Moment hierarchy for a compass–Heisenberg-type model on the rhombus-decorated diamond lattice, K = (−1, −1), J = 0.2

Spins 1/2 with Pauli matrices σ = (X, Y, Z) sit on the infinite diamond lattice with every bond replaced by two paths of two bonds. Its 3D cell has ten sites (A1, A2, B1 to B6, C1, C2), and B6(0,0,−1) is B6 shifted by (0,0,−1) cells. Each cell's 16 bonds form two symmetry classes:
class 1, K₁ = −1: x-bonds A1–B2, A1–B5, A1–B6(0,0,−1), A2–B1(−1,0,0), A2–B3, A2–B4; y-bonds A1–B1, A1–B3, A1–B4(0,0,−1), A2–B2(−1,0,0), A2–B5, A2–B6 (making sheets)
class 2, K₂ = −1: x-bonds A1–C2(0,1,0), A2–C1(0,−1,0); y-bonds A1–C1, A2–C2 (making squares)
H = Σ K σᵞᵢσᵞⱼ + J Σ σᵢ·σⱼ counts each bond once, with J = 0.2. Here γ is the bond's own axis. Bound the ground-state energy per site, e.

Bounds and proved ranges are rounded outwards (lower ends down, upper ends up). Gaps and percentages come from the printed numbers.

Let k₁, k₂ be the means of ⟨σᵞσᵞ⟩ over each class and c₁, c₂ those of ⟨σ·σ⟩ over each class. Then e = −1.2 k₁ − 0.4 k₂ + 0.24 c₁ + 0.08 c₂. A symmetry that permutes the bonds' axes permutes X, Y and Z with them, by a rotation that includes time reversal if the permutation is odd. One bond is diagonal in Bell states, with levels 0.4, 1.2, −0.8, −0.8. Term by term, e ≥ −(8/5) × 0.8 = −1.2800.

Any state bounds e from above. These repeat a unit along the given cell vectors, perhaps with commuting or disjoint gates on top, so that interval arithmetic can evaluate them on the infinite lattice.
optimized unit | repeated by | e ≤
ten unentangled spins | (1,0,0) (0,1,0) (0,0,1) | −0.8 + 10⁻⁶
ten spins with 16 commuting gates exp(−iθSᶻSᶻ), one a bond, in local axes | (1,0,0) (0,1,0) (0,0,1) | −0.8322
two 10-site clusters | (1,0,0) (1,−2,0) (0,0,1) | −0.8296
two 10-site clusters joined by four 4-site gates | (1,0,0) (1,−2,0) (0,0,1) | −0.8350

The matrix ⟨P†Q⟩ over any list of operators is positive semidefinite in every state. A ground state averaged over symmetries keeps its energy, so entries can be equated under translations and 24 point operations, and many vanish or coincide by spin symmetries and time reversal. Optimizing over the remaining entries, or moments, is a semidefinite program, whose dual certificate is verified in interval arithmetic. Lists are centred on A1, B1 and C1, with 1 included, and reach is the sum of an operator's sites' distances from the centre, in bonds. For example, with A1, B2, B1, C2(0,1,0) as sites 0 to 3, the matrix's real part includes
P \ Q | X₀ | X₁ | X₂ | iZ₀Y₂ | iZ₀Y₃
X₀ | 1 | k₁ | ⟨X₀X₂⟩ | k₁ | ⟨Y₀Y₃⟩
X₁ | k₁ | 1 | ⟨X₁X₂⟩ | 0 | 0
X₂ | ⟨X₀X₂⟩ | ⟨X₁X₂⟩ | 1 | −⟨Z₀Z₂⟩ | 0
iZ₀Y₂ | k₁ | 0 | −⟨Z₀Z₂⟩ | 1 | ⟨Y₂Y₃⟩
iZ₀Y₃ | ⟨Y₀Y₃⟩ | 0 | 0 | ⟨Y₂Y₃⟩ | 1

rung | operators added (how many at each centre) | moments | e ≥ | relative gap to −0.8350 | uncertified k₁, k₂, c₁, c₂ | seconds
1 | X, Y, Z to reach 1 (27+9+9); H's own bond strings to reach 1 (24+6+6) | 25 | −0.9448 | 13% | 0.68, 0.68, 0.46, 0.46 | <0.1
2 | X, Y, Z to reach 3 (111+66+66); H's own bond strings to reach 3 (48+48+48) | 334 | −0.9448 | 13% | 0.68, 0.68, 0.46, 0.46 | 0.1
3 | other Pauli strings on bonds to reach 1 (48+12+12) | 334 | −0.8719 | 4.4% | 0.59, 0.59, 0.22, 0.22 | 0.2
4 | products of spins two steps apart to reach 2 (288+126+126) | 1287 | −0.8576 | 2.7% | 0.57, 0.57, 0.18, 0.18 | 2
5 | X, Y, Z to reach 6 (435+516+516); other Pauli strings on bonds to reach 5 (240+168+168) | 4047 | −0.8511 | 1.9% | 0.57, 0.57, 0.18, 0.18 | 30
Three-spin products live on connected triples.

Starting from rung 4's −0.8576, each group of operators is either dropped or extended by one shell, and the extensions' gains were used to choose rung 5:
operators | e ≥ if dropped | next reach (how many) | moments | e ≥ if extended
X, Y, Z | −0.8594 | 4 (147+174+174) | 1461 | −0.8525
H's own bond strings | −0.8576 | 5 (120+84+84) | 2283 | −0.8576
other Pauli strings on bonds | −0.8588 | 3 (96+96+96) | 1953 | −0.8568
products of spins two steps apart | −0.8719 | not run | – | –
three-spin products | absent | 2 (756+27+27) | 2346 | −0.8531
Dropping products of spins two steps apart costs most, 0.0143 or 63% of that rung's gap. Of the extensions that were run, that of X, Y, Z gains most, 0.0051 or 23% of that rung's gap. Adding other Pauli strings on bonds gained 0.0729 at first, but only 0.0012 of that is lost by dropping them now.

Rung 5 raises the −1.2800 found by hand to −0.8511, with a separate certificate that isn't printed. So −0.8511 ≤ e ≤ −0.8350, which is 0.0350 to 0.0511 below the unentangled state's −0.8. Diagonalizing 10 sites with periods (1,0,0) (0,1,0) (0,0,1) gives an uncertified −0.8598, which the lower bound rules out for the infinite lattice. Minimizing and maximizing a mean under rung 4 and e ≤ −0.8350 bounds it too.
symmetry-averaged mean | rung 5, uncertified | best trial state | proved range
k₁ | 0.567 | 0.547 | 0.522 to 0.596
k₂ | 0.567 | 0.552 | 0.452 to 0.635
c₁ | 0.176 | 0.127 | not run
c₂ | 0.176 | 0.141 | −0.056 to 0.521

At other values of J, rung 4 and a state with commuting gates, its repeating unit and angles chosen afresh for each row, give these bounds, beside the rung's uncertified means:
J | e ≥ | e ≤ | relative gap | k₁ | k₂ | c₁ | c₂
−0.4 | −1.5324 | −1.4902 | 2.8% | 0.57 | 0.57 | 0.97 | 0.97
−0.2 | −1.2251 | −1.1826 | 3.6% | 0.58 | 0.58 | 0.95 | 0.95
0 | −0.9404 | −0.8827 | 6.5% | 0.59 | 0.59 | 0.59 | 0.59
0.4 | −0.8127 | −0.8038 | 1.1% | 0.55 | 0.55 | 0.10 | 0.10
0.6 | −0.9685 | −0.9666 | 0.20% | −0.05 | −0.05 | −1.09 | −1.09
1 | −1.7072 | −1.6964 | 0.64% | −0.12 | −0.12 | −1.19 | −1.19